Making a bootstrap see the offset charge of a circuit of four Josephson junctions on three islands

Superconducting islands 1, 2 and 3 and the ground, 0, are joined by the junctions 1–3, 2–0, 2–3 (flux phase π) and 3–0. A junction of the default area, 1, has capacitance C and Josephson energy 1, in units of e²/2C. A further capacitance 0.5C joins each of 1–2 and 2–3. H = 4(n − g)ᵀc⁻¹(n − g) + V, where c is the capacitance matrix in units of C, nⱼ = −i ∂/∂φⱼ counts Cooper pairs, with no cut-off, the offset charges are g = (0.5, 0.5, 0.25), and
  V = −cos φ₂ − cos φ₃ − cos(φ₁ − φ₃) + cos(φ₂ − φ₃).
Bound the ground energy E₀.

Bounds, including those on the charging energy, ε and the shift, are rounded outwards (lower ones down, upper ones up). Gaps and percentages come from the printed numbers.

Here c = [1.5, −0.5, −1; −0.5, 3, −1.5; −1, −1.5, 3.5], so the charging energy at g = 0 is (33n₁² + 26n₁n₂ + 30n₁n₃ + 17n₂² + 22n₂n₃ + 17n₃²)/7. With the offsets it is (528n₁² + 416n₁n₂ + 480n₁n₃ + 272n₂² + 352n₂n₃ + 272n₃² − 856n₁ − 568n₂ − 552n₃ + 425)/112. With uⱼ = exp(iφⱼ), n − g has the same commutators as n, so squares alone can't prove more than the ground energy at g = 0. But charges are integers, which makes each of these products P nonnegative:
  n₁(n₁ − 1), n₂(n₂ − 1), n₃(n₃ − 1), (n₁ + n₂ − 1)(n₁ + n₂ − 2), (n₁ + n₃)(n₁ + n₃ − 1), (n₂ + n₃)(n₂ + n₃ − 1), (n₁ − n₃)(n₁ − n₃ − 1), (n₁ − n₂)(n₁ − n₂ − 1), (n₂ − n₃)(n₂ − n₃ − 1), (n₁ + n₂ + n₃ − 1)(n₁ + n₂ + n₃ − 2)

Subtracting
  1.9n₁(n₁ − 1) + 0.7n₂(n₂ − 1) + 0.5(n₁ + n₂ + n₃ − 1)(n₁ + n₂ + n₃ − 2)
leaves the charging energy (1296n₁² + 1520n₁n₂ + 1840n₁n₃ + 688n₂² + 1200n₂n₃ + 1080n₃² − 2376n₁ − 1608n₂ − 1920n₃ + 1565)/560, which is at least 0.73 for all real n. Its offset can only raise the energy, so E₀ ≥ 0.73 + min ε, where ε is the local energy of any exp F under (162n₁² + 190n₁n₂ + 230n₁n₃ + 86n₂² + 150n₂n₃ + 135n₃²)/70 + V. Take
  F = 0.38 cos φ₂ + 0.31 cos φ₃ + 0.5 cos(φ₁ − φ₃) − 0.44 cos(φ₂ − φ₃)
  ∂₁F = −0.5 sin(φ₁ − φ₃)
  ∂₂F = −0.38 sin φ₂ + 0.44 sin(φ₂ − φ₃)
  ∂₃F = −0.31 sin φ₃ + 0.5 sin(φ₁ − φ₃) − 0.44 sin(φ₂ − φ₃)
  ε = (−558875 − 62000 cos φ₁ − 582720 cos φ₂ − 526216 cos φ₃ − 730000 cos(φ₁ − φ₃) + 176000 cos(φ₁ − φ₂) + 124184 cos 2φ₂ + 176700 cos(φ₂ + φ₃) + 598500 cos(φ₂ − φ₃) + 129735 cos 2φ₃ + 76000 cos(φ₁ + φ₂ − φ₃) + 62000 cos(φ₁ − 2φ₃) − 76000 cos(φ₁ − φ₂ − φ₃) − 36784 cos(2φ₂ − φ₃) − 163680 cos(φ₂ − 2φ₃) + 167500 cos(2φ₁ − 2φ₃) − 176000 cos(φ₁ + φ₂ − 2φ₃) + 137456 cos(2φ₂ − 2φ₃))/1400000
A sum of squares proves ε ≥ −1.32, so E₀ ≥ −0.59. On the charge states (0, 0, 1), (0, 1, 0), (1, 0, 0), (1, 0, 1), (1, 1, −1), (1, 1, 0),
  H = [145/112, 0.5, −0.5, 0, 0, 0; 0.5, 129/112, 0, 0, −0.5, 0; −0.5, 0, 97/112, −0.5, 0.5, −0.5; 0, 0, −0.5, 297/112, 0, 0.5; 0, −0.5, 0.5, 0, 209/112, −0.5; 0, 0, −0.5, 0.5, −0.5, 1.9375],
and the vector (0.69, −0.56, 1, 0.18, −0.43, 0.11) gives E₀ ≤ 0.17.

Level L imposes ⟨O†O⟩ ≥ 0 on products of up to L of V's exponentials, or up to L − 1 and one charge, and ⟨O†PO⟩ ≥ 0 on products of up to L − 1. The duals are checked exactly. The gap is the distance to the best upper bound, relative to the shift E₀(g) − E₀(0) ≈ 0.567.

L | free moments | lower bound without P | with P | gap | seconds
1 | 38 | −0.90 | −0.53 | 0.86 | 0.07
2 | 340 | −0.6161 | −0.0677 | 0.047 | 8

A trial state with all |nⱼ| ≤ 9 gives E₀ ≤ −0.041. At g = 0, the last bound without P and a similar trial state put E₀(0) in [−0.6161, −0.6082], so the shift lies in [0.5405, 0.5751]. At level 2 the heaviest term with P is about 1.8 O†PO, with P = n₁(n₁ − 1) and O ≈ 1 − 0.1u₁u₃⁻¹ − 0.1u₁⁻¹u₃, rounded to tenths and without any smaller terms.

kept at level 2 (selected cases) | lower bound | part of the full gain
no P | −0.6161 | 0%
only ⟨P⟩ ≥ 0 | −0.2717 | 62.8%
only single islands' P | −0.1684 | 81.6%
only P = n₁(n₁ − 1) | −0.2935 | 58.8%
only P = n₂(n₂ − 1) | −0.4615 | 28.2%
only P = n₃(n₃ − 1) | −0.5750 | 7.5%
only P = (n₁ + n₂ − 1)(n₁ + n₂ − 2) | −0.6161 | 0%
only P = (n₁ + n₃)(n₁ + n₃ − 1) | −0.5561 | 10.9%
only P = (n₂ + n₃)(n₂ + n₃ − 1) | −0.5665 | 9.0%
only P = (n₁ + n₂ + n₃ − 1)(n₁ + n₂ + n₃ − 2) | −0.5145 | 18.5%
everything | −0.0677 | 100%

The last optimum without P has ⟨n⟩ = g, and its least ⟨P⟩ is ⟨n₁(n₁ − 1)⟩ = −0.19, which no integer charge allows.

As the first offset varies, with the products P shifted to follow it:

g₁ | E₀, from level 2 and a trial state
0 | [−0.361, −0.344]
0.2 | [−0.360, −0.342]
0.4 | [−0.140, −0.113]
0.6 | [−0.074, −0.052]
0.8 | [−0.159, −0.129]